A three-state model of the valence population of Be in BeO⁺, bounded by hand

BeO⁺ has a bond of 1.42 Å, with z pointing from Be to O. Take the Coulomb Hamiltonian Ĥ of 7 electrons (4 more are frozen) in 8 orbitals: 3σ² 4σ² 1π³ of Hartree–Fock (ROHF) in cc-pVTZ, and the 4 virtual combinations closest to the ANO-RCC-MB space. A is the valence population of Be, the number of electrons in its atomic orbitals. Atomic orbitals are the valence ANO-RCC-MB functions, projected on the active orbitals and Löwdin-orthogonalized.

Keep only the ROHF determinant Φ and the normalized parts 1π² → 2π² of ĤΦ and 1π → 2π of AΦ. In that order, rounding defines a finite model. With rows separated by semicolons, the energy above Φ's, in 0.01 Eh, is
H = [0, 9, 0; 9, 118, 24; 0, 24, 48],
and A = 0.701 + 0.1B, with
B = [0, 0, 5; 0, 16, 6; 5, 6, 8].
Enclose ⟨B⟩ in the lowest eigenvector ψ of H, whose eigenvalue is E₀. Bounds are rounded outwards.

The bounds on s² and 2sΔ, and the second proof's energy U, are rounded up before they are used. Widths and the percentage come from the printed numbers.

Without its first row and column, H has Gershgorin discs that start at 118 − 24 = 94 and 48 − 24 = 24. By interlacing, its second eigenvalue is at least β = 24. The discs of B give −5 ≤ B ≤ 22. A trial vector with mean energy U and variance σ² is within an angle of ψ whose sine s obeys s² ≤ σ²/(σ² + (β − U)²). If B has mean b and variance Δ² in it, splitting ψ along and across it gives b − 2sΔ − s²(b + 5) ≤ ⟨B⟩ ≤ b + 2sΔ + s²(22 − b).

Φ itself has U = b = 0, σ² = 9² = 81 and Δ² = 5² = 25. So s² ≤ 81/(81 + 24²) ≈ 0.124, 2sΔ ≤ 3.53, and ⟨B⟩ lies in [−5, 7].

First-order perturbation theory gives (1, −9/118, 0/48), and 20 times that rounds to v = (20, −2, 0). Then v·v = 404, Hv = (−18, −56, −48) and Bv = (0, −32, 88), so U = −248/404 ≈ −0.6139, σ² = 5764/404 − U² ≈ 13.891, b = 64/404 ≈ 0.158 and Δ² = 8768/404 − b² ≈ 21.68. So s² ≤ 13.891/(13.891 + 24.614²) ≈ 0.0225, 2sΔ ≤ 1.40, and ⟨B⟩ lies in [−1.4, 2.1].

Correcting each entry but the first by its residual over H_ii − U gives (20, −2 + 57.2/118.6, 48/48.6), and 5 times that rounds to v = (100, −8, 5). Then v·v = 10089, Hv = (−72, 76, 48) and Bv = (25, −98, 492), so U = −7568/10089 ≈ −0.750124, σ² = 13264/10089 − U² ≈ 0.75201, b = 5744/10089 ≈ 0.569 and Δ² = 252293/10089 − b² ≈ 24.68. So s² ≤ 0.75201/(0.75201 + 24.75²) ≈ 0.00123, 2sΔ ≤ 0.349, and ⟨B⟩ lies in [0.21, 0.95].

Correcting each entry but the first by its residual over H_ii − U gives (100, −8 − 70/118.8, 5 − 51.8/48.8), and 5 times that rounds to v = (500, −43, 20). Then v·v = 252249, Hv = (−387, −94, −72) and Bv = (100, −568, 2402), so U = −190898/252249 ≈ −0.7567840, σ² = 163789/252249 − U² ≈ 0.076593, b = 122464/252249 ≈ 0.485 and Δ² = 6102228/252249 − b² ≈ 23.96. So s² ≤ 0.076593/(0.076593 + 24.757²) ≈ 0.000125, 2sΔ ≤ 0.110, and ⟨B⟩ lies in [0.37, 0.60].

A second proof needs no gap. If H + λB − L is positive, its mean in ψ gives λ⟨B⟩ ≥ L − E₀ ≥ L − U, with U = −0.75678 from the last v. Each L is just under the lowest eigenvalue of H + λB, found numerically, at the best of 12 round λ of each sign. For λ = 0.05 and L = −0.7341 that matrix is [0.7341, 9, 0.25; 9, 119.5341, 24.3; 0.25, 24.3, 49.1341]. Eliminating from the last row up, exactly but shown rounded, leaves [0.732828, 8.876359; 8.876359, 107.516174], and finally 0.732828 − 8.876359²/107.516174 ≈ 1×10⁻⁵. All pivots are positive, so ⟨B⟩ ≥ (−0.7341 + 0.75678)/0.05 = 0.4536.

For λ = −0.05 and L = −0.78362 that matrix is [0.78362, 9, −0.25; 9, 117.98362, 23.7; −0.25, 23.7, 48.38362]. Eliminating from the last row up, exactly but shown rounded, leaves [0.782328, 9.122459; 9.122459, 106.374526], and finally 0.782328 − 9.122459²/106.374526 ≈ 5×10⁻⁶. All pivots are positive, so ⟨B⟩ ≤ (−0.78362 + 0.75678)/(−0.05) = 0.5368.

The second proof's interval is 2.8 times narrower than the first proof's best. Together they put ⟨B⟩ in [0.4536, 0.5368], and this model's ⟨A⟩ in [0.74636, 0.75468]. Diagonalization (uncertified) gives E₀ = −0.75741, a second eigenvalue of 40.7 against β = 24, and ⟨B⟩ = 0.495, of whose size the width is 17%. With all ²B₂ states of these orbitals, ⟨A⟩ would be 0.80; the bounds cover neither the truncation nor the rounding.